Two-electron density-matrix bounds for the o-benzyne radical anion (C₆H₄⁻), (9e, 9o)

The model geometry is planar C2v, with these bond lengths in Å: C1–C2 1.36; C1–C6, C2–C3 1.38; C3–C4, C5–C6 1.40; C4–C5 1.38; C3–H1, C6–H4 1.10; C4–H2, C5–H3 1.09. Angles: C5–C4–C3 120°, H2–C4–C3 120°, H1–C3–C4 119°. H is the Coulomb Hamiltonian of 9 electrons in the 9 natural orbitals of a ²B₂ CASSCF/cc-pVDZ solution, with 16 inner orbitals (8 a₁, 1 b₁, 7 b₂) kept full. This finite model is defined by its integrals in double precision, and its lower bounds say nothing about the continuum.

Orbitals (C2v labels; main atomic weights):
1 (a₁): σ(C4–C5); C4/C5 2p 75%, C4/C5 2s 22%
2 (a₁): in-plane π(C1–C2); C1/C2 2p 73%, C1/C2 2s 22%
3 (a₂): π(C–C); C3/C6 2p 68%, C4/C5 2p 20%
4 (b₁): π(C1–C2); C1/C2 2p 67%, C4/C5 2p 23%
5 (b₂): in-plane π*(C1–C2); C1/C2 2p 69%, C1/C2 2s 21%
6 (a₂): π*(C1–C2); C1/C2 2p 74%, C4/C5 2p 23%
7 (b₁): π*(C–C); C3/C6 2p 62%, C1/C2 2p 25%
8 (b₂): σ*(C4–C5); C4/C5 2p 55%, C4/C5 2s 42%
9 (a₂): π*(C–C); C4/C5 2p 53%, C3/C6 2p 29%

The determinant Φ with occupations |222210000⟩ and unpaired spins up lies at −229.4023 hartree. E is H's lowest doublet eigenvalue, in millihartree (mEh) from there, and −E will be called the correlation energy. How closely does each positivity condition bound E, and what does it forbid?

Energy bounds are rounded outwards (lower ones down, upper ones up). The gaps and percentages that follow come from the printed numbers, and are rounded down where marked ≥.

⟨H⟩ is linear in the one- and two-electron density matrices (the moments), so its minimum under conditions that every state obeys is a lower bound, here certified in interval arithmetic. The minimizing moments are called the optimum. With annihilators a, occupations n = a†a and their total N, ⟨B†B⟩ ≥ 0 for any linear combination B of monomials aa (D), a†a† (Q) or a†a (G). For aaa (T1) or a†aa (T2), the three-electron terms cancel in ⟨B†B + BB†⟩ ≥ 0. With S_z = S = 1/2, the sum rules are ⟨X(N↑ − 5)⟩ = ⟨X(N↓ − 4)⟩ = ⟨XS₊⟩ = 0 for X = 1 or a†a. They fix 10 ↑↑, 20 ↑↓ and 6 ↓↓ electron pairs, and 6, 20 and 10 hole pairs. The 1,263 distinct moments fill blocks of these sizes.
operators | A₁ | A₂ | B₁ | B₂
D, Q, ΔS_z = 0 | 21 | 20 | 20 | 20
D, Q, ΔS_z = ±1 | 6 | 10 | 10 | 10
G, ΔS_z = 0 | 42 | 40 | 40 | 40
G, ΔS_z = ±1 | 21 | 20 | 20 | 20
T1, ΔS_z = ±1/2 | 82 | 78 | 82 | 82
T1, ΔS_z = ±3/2 | 22 | 18 | 22 | 22
T2, ΔS_z = ±1/2 | 264 | 261 | 264 | 264
T2, ΔS_z = ±3/2 | 82 | 78 | 82 | 82

H couples Φ by V = 107 mEh to a function with occupations |212121000⟩ that lies Δ = 535 above it, so those two alone reach about Δ/2 − √(V² + Δ²/4) = −21. Full CI (2,200 ²B₂ functions) gives a state Ψ with the leading weights |222210000⟩ 0.906, |212121000⟩ 0.027, |221111100⟩ 0.014, |220210200⟩ 0.013, |222012000⟩ 0.0076, |222010200⟩ 0.0059 and occupations 1.988, 1.963, 1.946, 1.917, 1.028, 0.070, 0.065, 0.012, 0.011. Ψ proves E ≤ −78.393 and is numerically exact, so a lower bound's gap to that is its own slack. Among cheaper upper bounds, CISD (117 functions) gives −73.2, CISDT (533 functions) gives −75.1 and CISDTQ (1,288 functions) gives −78.275, with excitations counted by orbital occupations.

In the ladder, Pauli caps each spin orbital at one electron. An eigenvalue is the least value of a condition's mean square over B with coefficients of norm 1, and the last column has those below −10⁻⁵ of the next two conditions, at each optimum.
conditions | E ≥ | gap | gap over −E | seconds | eigenvalues
D | −5207 | 5128.607 | 6542% | 0.9 | Q −3.5, G −16
D+Pauli | −3051 | 2972.607 | 3792% | 0.9 | Q −1.0, G −6.0
DQ | −1144 | 1065.607 | 1359% | 1.0 | G −2.8, T1 −0.43
DG | −104.4 | 26.007 | 33% | 1.5 | Q −0.047, T1 −0.052
DQG | −95.50 | 17.107 | 22% | 1.4 | T1 −0.019, T2 −0.032
DQG+T1 | −84.73 | 6.337 | 8.1% | 3.0 | T2 −0.0057
DQG+T2 | −79.397 | 1.004 | 1.3% | 26 | T1 −0.00076
DQG+T1+T2 | −79.336 | 0.943 | 1.2% | 28 | –

D alone lets orbital 1 [σ(C4–C5)] hold 4.48 electrons, and Pauli closes 42% of the D gap.

The D+Pauli optimum violates Q, for example on orbital 2 [in-plane π(C1–C2)]. For B = a†₂↑a†₂↓, B†B = (1−n₂↑)(1−n₂↓) = 1 − n₂↑ − n₂↓ + n₂↑n₂↓ has the mean 0.002 in Ψ, but −1.000 in that optimum. In all, Q closes 64% of the D+Pauli gap. Imposing this inequality alone gives E ≥ −2881, or 8.9% of the gain from Q.

The DQ optimum violates G, for example on orbitals 1 [σ(C4–C5)] and 5 [in-plane π*(C1–C2)]. For B = a†₁↑a₅↓, B†B = (1−n₁↑)n₅↓ = n₅↓ − n₁↑n₅↓ has the rounded mean 0.000 in Ψ, but −1.280 in that optimum. In all, G closes 98% of the DQ gap. Imposing this inequality alone gives E ≥ −1142, or 0.2% of the gain from G. All of G on these 2 orbitals gives E ≥ −1140, or 0.4% of that gain.

The DG optimum violates Q, for example on orbitals 2 [in-plane π(C1–C2)] and 5 [in-plane π*(C1–C2)]. For B = a†₂↓a†₅↑, B†B = (1−n₂↓)(1−n₅↑) = 1 − n₂↓ − n₅↑ + n₂↓n₅↑ has the mean 0.002 in Ψ, but −0.021 in that optimum. In all, Q closes 34% of the DG gap. Imposing this inequality alone gives E ≥ −103.9, or 5.6% of the gain from Q. All of Q on these 2 orbitals gives E ≥ −103.1, or 15% of that gain.

The DQG optimum violates T1, for example on orbitals 4 [π(C1–C2)], 5 [in-plane π*(C1–C2)] and 7 [π*(C–C)]. Take B₁ = a₅↑a₄↓a₄↑ and B₂ = a₇↑a₅↓a₄↑ (braces are anticommutators).
rounded mean of | Ψ | DQG
{B₁†, B₁} = n₄↑n₄↓n₅↑ + (1−n₄↑)(1−n₄↓)(1−n₅↑) = 1 − n₄↑ − n₄↓ − n₅↑ + n₄↑n₄↓ + n₄↑n₅↑ + n₄↓n₅↑ | 0.930 | 0.937
{B₂†, B₂} = n₄↑n₅↓n₇↑ + (1−n₄↑)(1−n₅↓)(1−n₇↑) | 0.013 | 0.000
{B₁†, B₂} = [n₄↑ + (1−n₄↑)]a†₄↓a†₅↑a₇↑a₅↓ = a†₄↓a†₅↑a₇↑a₅↓ | 0.046 | 0.079
In the last column B₂ has a mean square of about zero, which by Cauchy–Schwarz leaves no room for such a cross term. For B = B₁ − 8B₂, ⟨B†B + BB†⟩ = 0.937 + 64×0.000 − 16×0.079 = −0.327, against 1.026 in Ψ. In all, T1 closes 63% of the DQG gap. Imposing this 2×2 block alone gains next to nothing. All of T1 on these 3 orbitals gives E ≥ −95.48, or 0.2% of the gain from T1.

The DQG optimum violates T2, for example on orbitals 2 [in-plane π(C1–C2)], 6 [π*(C1–C2)] and 7 [π*(C–C)]. For B = a†₇↑a₆↑a₂↓, {B†, B} = n₂↓n₆↑(1−n₇↑) + (1−n₂↓)(1−n₆↑)n₇↑ = n₇↑ + n₂↓n₆↑ − n₂↓n₇↑ − n₆↑n₇↑ has the mean 0.017 in Ψ, but −0.007 in that optimum. In all, T2 closes 94% of the DQG gap. Imposing this inequality alone gives E ≥ −95.48, or 0.1% of the gain from T2. All of T2 on these 3 orbitals gives E ≥ −95.45, or 0.3% of that gain.

The DQG+T1 optimum violates T2, for example on orbitals 1 [σ(C4–C5)], 6 [π*(C1–C2)] and 8 [σ*(C4–C5)]. For B = a†₆↓a₈↓a₁↓, {B†, B} = n₁↓(1−n₆↓)n₈↓ + (1−n₁↓)n₆↓(1−n₈↓) = n₆↓ − n₁↓n₆↓ + n₁↓n₈↓ − n₆↓n₈↓ has the mean 0.0001 in Ψ, but −0.0008 in that optimum. In all, T2 closes 85% of the DQG+T1 gap. Imposing this inequality alone gains next to nothing. All of T2 on these 3 orbitals gains next to nothing.

The optima's moments, here and above, are uncertified. In this selection, n with no arrow counts both spins, and S is an orbital's spin.
rounded mean of | Ψ | DQG+T1+T2 | DQG+T1 | DQG | DQ
n₁ | 1.988 | 1.988 | 1.985 | 1.984 | 1.147
n₂ | 1.963 | 1.961 | 1.953 | 1.937 | 1.000
n₃ | 1.946 | 1.943 | 1.935 | 1.929 | 1.017
n₄ | 1.917 | 1.915 | 1.911 | 1.908 | 1.005
n₅ | 1.028 | 1.028 | 1.025 | 1.018 | 1.000
n₆ | 0.070 | 0.073 | 0.082 | 0.086 | 0.999
n₇ | 0.065 | 0.068 | 0.080 | 0.098 | 0.997
n₈ | 0.012 | 0.012 | 0.013 | 0.015 | 0.852
n₉ | 0.011 | 0.012 | 0.015 | 0.025 | 0.983
a†₇↑a†₇↓a₃↓a₃↑ | −0.115 | −0.115 | −0.120 | −0.125 | −0.009
a†₆↑a†₆↓a₄↓a₄↑ | −0.086 | −0.087 | −0.092 | −0.093 | −0.240
a†₇↑a†₇↓a₄↓a₄↑ | −0.075 | −0.075 | −0.073 | −0.092 | −0.630
S₄·S₆ | −0.019 | −0.019 | −0.020 | −0.021 | 0.064
S₃·S₆ | −0.010 | −0.011 | −0.014 | −0.015 | −0.108

So −79.336 ≤ E ≤ −78.393. CISD provably holds at least 73.2/95.50 ≥ 76.6% of the correlation energy by DQG, and 73.2/79.336 ≥ 92.2% by DQG+T1+T2.